The third heavy-hole miniband of a GaAs/AlGaAs superlattice with five layers in 9.7 nm

At zero in-plane momentum, a heavy hole's envelope u(z) has H = −(d/dz) p (d/dz) + V, with p = (38.1/m) meV nm² for a relative mass m. These model layers repeat without end:

layer | material | d (nm) | V (meV) | m
1 | Al0.3Ga0.7As | 0.5 | 150 | 0.38
2 | GaAs | 3.5 | 0 | 0.35
3 | Al0.1Ga0.9As | 1.2 | 50 | 0.36
4 | Al0.3Ga0.7As | 1.5 | 150 | 0.38
5 | GaAs | 3 | 0 | 0.35

Enclose miniband 3 for all Bloch vectors, in meV.

All bounds are rounded outwards (lower ones down, upper ones up). Widths, gaps and percentages come from the printed bounds.

A free (Neumann) cut lets u jump, so it can only lower the levels. A hard (Dirichlet) one forces u = 0, and can only raise them. Neither leaves any dependence on the Bloch vector. Cutting all five interfaces leaves boxes with levels V + p(jπ/d)², from j = 0 if free and j = 1 if hard. Here p ≈ 100.26, 108.857, 105.833, 100.26, 108.857 and pπ²/d² ≈ 3958, 87.70, 725.4, 439.8, 119.4. Rounded outwards, the free levels start 0, 0, 50, 87 and the hard ones 88, 120, 351, 478.

Cutting through the middles of layers 1 and 4 leaves two wells.

between layers | lowest free levels ≥ | lowest hard levels ≤
1 and 4 | 20.2, 89.6, 187.5 | 41.3, 154.1, 318.9
4 and 1 | 26.2, 131.2 | 70.4, 279.9

Sorted, these put miniband 3 in [89.6, 154.1] and miniband 4 above 131.2, which doesn't separate them.

Each level is certified by a count. A layer's solution with end values u and w gives ⟨H − E⟩ = a(u² + w²) − 2buw, where q = √(|E − V|/p), a = pq cot qd and b = pq/sin qd (hyperbolic if E < V). Adding these forms gives an exact Schur complement, a cyclic matrix in which neighbouring interfaces couple by −b (the last by +b if u is antiperiodic). So the levels below E number Σ ⌊qd/π⌋, over layers with E > V, plus that matrix's negative pivots (Wittrick–Williams).

By Floquet theory the bottom of miniband 3 is the third periodic level. At E = 102.7, with p and q unrounded in the later columns:

layer | E − V | q | qd | a | b
1 | −47.3 | 0.6868 | 0.343 | 208.3484 | 196.6382
2 | 102.7 | 0.9713 | 3.400 | 400.7135 | −414.4285
3 | 52.7 | 0.7057 | 0.847 | 66.0326 | 99.6881
4 | −47.3 | 0.6868 | 1.030 | 88.9715 | 56.3337
5 | 102.7 | 0.9713 | 2.914 | −456.3646 | 468.4531

From the interface before layer 1, the diagonal is −248.0162, 609.0619, 466.7461, 155.0041, −367.3931 and the corner entry −468.4531. These rounded entries have pivots −248, 765, 242, 114, 0.074, of the same signs as the exact ones, so the count is 1 + 1 = 2 and the bottom is above 102.7.

The top of miniband 3 is the third antiperiodic level. At E = 125.1:

layer | E − V | q | qd | a | b
1 | −24.9 | 0.4983 | 0.249 | 204.659 | 198.466
2 | 125.1 | 1.0720 | 3.752 | 166.806 | −203.573
3 | 75.1 | 0.8424 | 1.011 | 55.886 | 105.220
4 | −24.9 | 0.4983 | 0.748 | 78.852 | 61.000
5 | 125.1 | 1.0720 | 3.216 | 1564.604 | −1568.950

From the interface before layer 1, the diagonal is 1769.263, 371.465, 222.692, 134.738, 1643.456 and the corner entry −1568.950. These rounded entries have pivots 1769, 349, 104, 28.3, −2.5, of the same signs as the exact ones, so the count is 2 + 1 = 3 and the top is below 125.1.

Bisecting on the same count gives the levels for each choice of cut:

cut at | bottom ≥ | top ≤ | excess over the last row's width | time
every interface | 50 | 351 | 1249% | –
every barrier | 89.6 | 154.1 | 189% | 0.3 s
middle of layer 1 only | 95.5 | 138.9 | 95% | 75 ms on average
middle of layer 2 only | 62.5 | 133.5 | 218% | –
middle of layer 3 only | 102.2 | 147.1 | 101% | –
middle of layer 4 only | 102.20 | 125.24 | 3.3% | –
middle of layer 5 only | 54 | 156 | 357% | –
no cut | 102.70 | 125.01 | – | 41 ms

The free cut in layer 1 loses about 7.2 at the bottom. Adding γu² just after it and subtracting γu² just before it changes nothing in the uncut crystal, but makes the bound 100.68 at γ = 26, 102.70 at γ = 52 and 95.94 at γ = 100 meV nm. These γ are chosen from the uncut crystal's edge state, as about half, once and twice its p(du/dz)/u ≈ 52.4 there.

With no cut, the bottom is also at most 102.71 and the top at least 125.00, so the width lies in [22.29, 22.31]. Miniband 2 ends in [54.23, 54.24], so the gap below lies in [48.46, 48.48]. Miniband 4 starts in [159.61, 159.62], so the gap above lies in [34.60, 34.62].